Rydberg blockade on a 9-site fragment of the body-centred cubic lattice, at detuning Δ = 1.5

Among 9 atoms, the blockaded pairs are 1–3, 1–4, 2–3, 2–4, 3–5, 3–6, 3–7, 3–8, 4–7, 4–8, 5–9, 6–9, 7–9, 8–9. No such pair may be doubly excited. In units of half the Rabi frequency, H = −Σ σˣᵢ − Δk on the allowed configurations, where k counts excited atoms and Δ = 1.5. Bound the lowest energy E₀.

Bounds, including those on Hψ/ψ, ⟨k⟩ and the cliques' levels, are rounded outwards (lower ones down, upper ones up). Widths come from the printed bounds.

Keeping the blockade only inside the cliques {1}, {2}, {3,7}, {4,8}, {5,9}, {6} enlarges the space, which can only lower the energy. Each clique is then a superatom whose drive grows as √size, with lowest level −(1.5 + √(2.25 + 4×2))/2 > −2.351 and −(1.5 + √(2.25 + 4×1))/2 = −2, so E₀ ≥ −3×2.351 − 3×2 = −13.053.

Off-diagonal elements are ≤ 0, so E₀ ≥ min Hψ/ψ for any ψ > 0 (Barta). The N(k) configurations with k excitations leave at most F(k) atoms free to be excited. Take ψ = 1.45ᵏ. Then Hψ/ψ (last column) is lowest for an excited set that leaves the most free:
k | N | such a set | its free atoms | F | −k/1.45 − 1.5k − 1.45F ≥
0 | 1 | {} | {1…9} | 9 | −13.05
1 | 9 | {1} | {2,5…9} | 6 | −10.89
2 | 22 | {1,2} | {5…9} | 5 | −11.63
3 | 23 | {1,2,5} | {6,7,8} | 3 | −10.92
4 | 15 | {1,2,5,6} | {7,8} | 2 | −11.66
5 | 6 | {1,2,5,6,7} | {8} | 1 | −12.4
6 | 1 | {1,2,5,6,7,8} | {} | 0 | −13.14
So this ψ gives E₀ ≥ −13.14. From above, ψ = 2.2ᵏ weights the rows by N×4.84ᵏ ≈ 1, 43.6, 515, 2608, 8231, 15,936, 12,855. The unrounded weights give ⟨k⟩ ≥ 4.942, so E₀ ≤ −(1.5 + 2/2.2)⟨k⟩ ≤ −11.90.

Now let ψ be any function of k. Barta gives E₀ ≥ −12.04 if every ratio r(k) = ψ(k+1)/ψ(k) has F(k)r(k) ≤ 12.04 − 1.5k − k/r(k−1). Rounding each down:
  r(0) = 12.04/9 → 1.337
  r(1) = (12.04 − 1.5 − 1/1.337)/6 → 1.632
  r(2) = (12.04 − 3 − 2/1.632)/5 → 1.562
  r(3) = (12.04 − 4.5 − 3/1.562)/3 → 1.873
  r(4) = (12.04 − 6 − 4/1.873)/2 → 1.952
  r(5) = (12.04 − 7.5 − 5/1.952)/1 → 1.978
and finally 12.04 − 9 − 6/1.978 ≈ 0.0066 ≥ 0. This is a tridiagonal eigenproblem with squared off-diagonals (k+1)F(k) = 9, 12, 15, 12, 10, 6. Rayleigh's upper bound replaces F(k) by its mean (k+1)N(k+1)/N(k), giving 9, 2²×22/9 ≈ 9.78, 3²×23/22 ≈ 9.41, 4²×15/23 ≈ 10.4, 5²×6/15 ≈ 10.0, 6²×1/6 ≈ 6.00.

Or each excited atom brings its own factor:
atoms | neighbours | factor | true occupation ≈
1, 2, 5, 6 | 1: {3,4} | 1.85 | 0.80
7, 8 | 7: {3,4,9} | 1.85 | 0.80
4, 9 | 4: {1,2,7,8} | 0.39 | <0.0001
3 | 3: {1,2,5,6,7,8} | 0.39 | <0.0001
Of the 77 configurations, none is worse than the first of these three:
  none excited, all free: −6×1.85 − 3×0.39 ≥ −12.270
  {1,2,5,6,7,8} excited, none free: −9 − 6/1.85 ≥ −12.244
  {3,4,9} excited, none free: −4.5 − 3/0.39 ≥ −12.193
So E₀ ≥ −12.270, against −13.14 with one factor.

Barta's and Rayleigh's bounds, each optimized separately, with parameters counted after symmetry and widths relative to the 3.00051 that driving provably gains below −9:
  ψ(k), from the two tridiagonal eigenvalues (6 parameters): [−12.0380, −11.9160], 4.1%
  a factor per excited atom (4 parameters): [−12.2475, −12.0005], 8.2%
  × a function of k (9 parameters): [−12.0053, −12.0005], 0.16%
  × a factor per free atom (13 parameters): [−12.00105, −12.00051], 0.018%
  × second-neighbour pair factors (18 parameters): [−12.00104, −12.00051], 0.018%
  eigenvector (all 77 configurations): [−12.00052, −12.00051]

Elsewhere ψ(k) gives [−1.96, −1.87] at Δ = −4, [−6.40, −5.71] at Δ = 0, [−14.50, −14.44] at Δ = 2 and [−120.30, −120.29] at Δ = 20. For large Δ the ends approach −6Δ − 6/Δ and −6Δ − 6.00/Δ.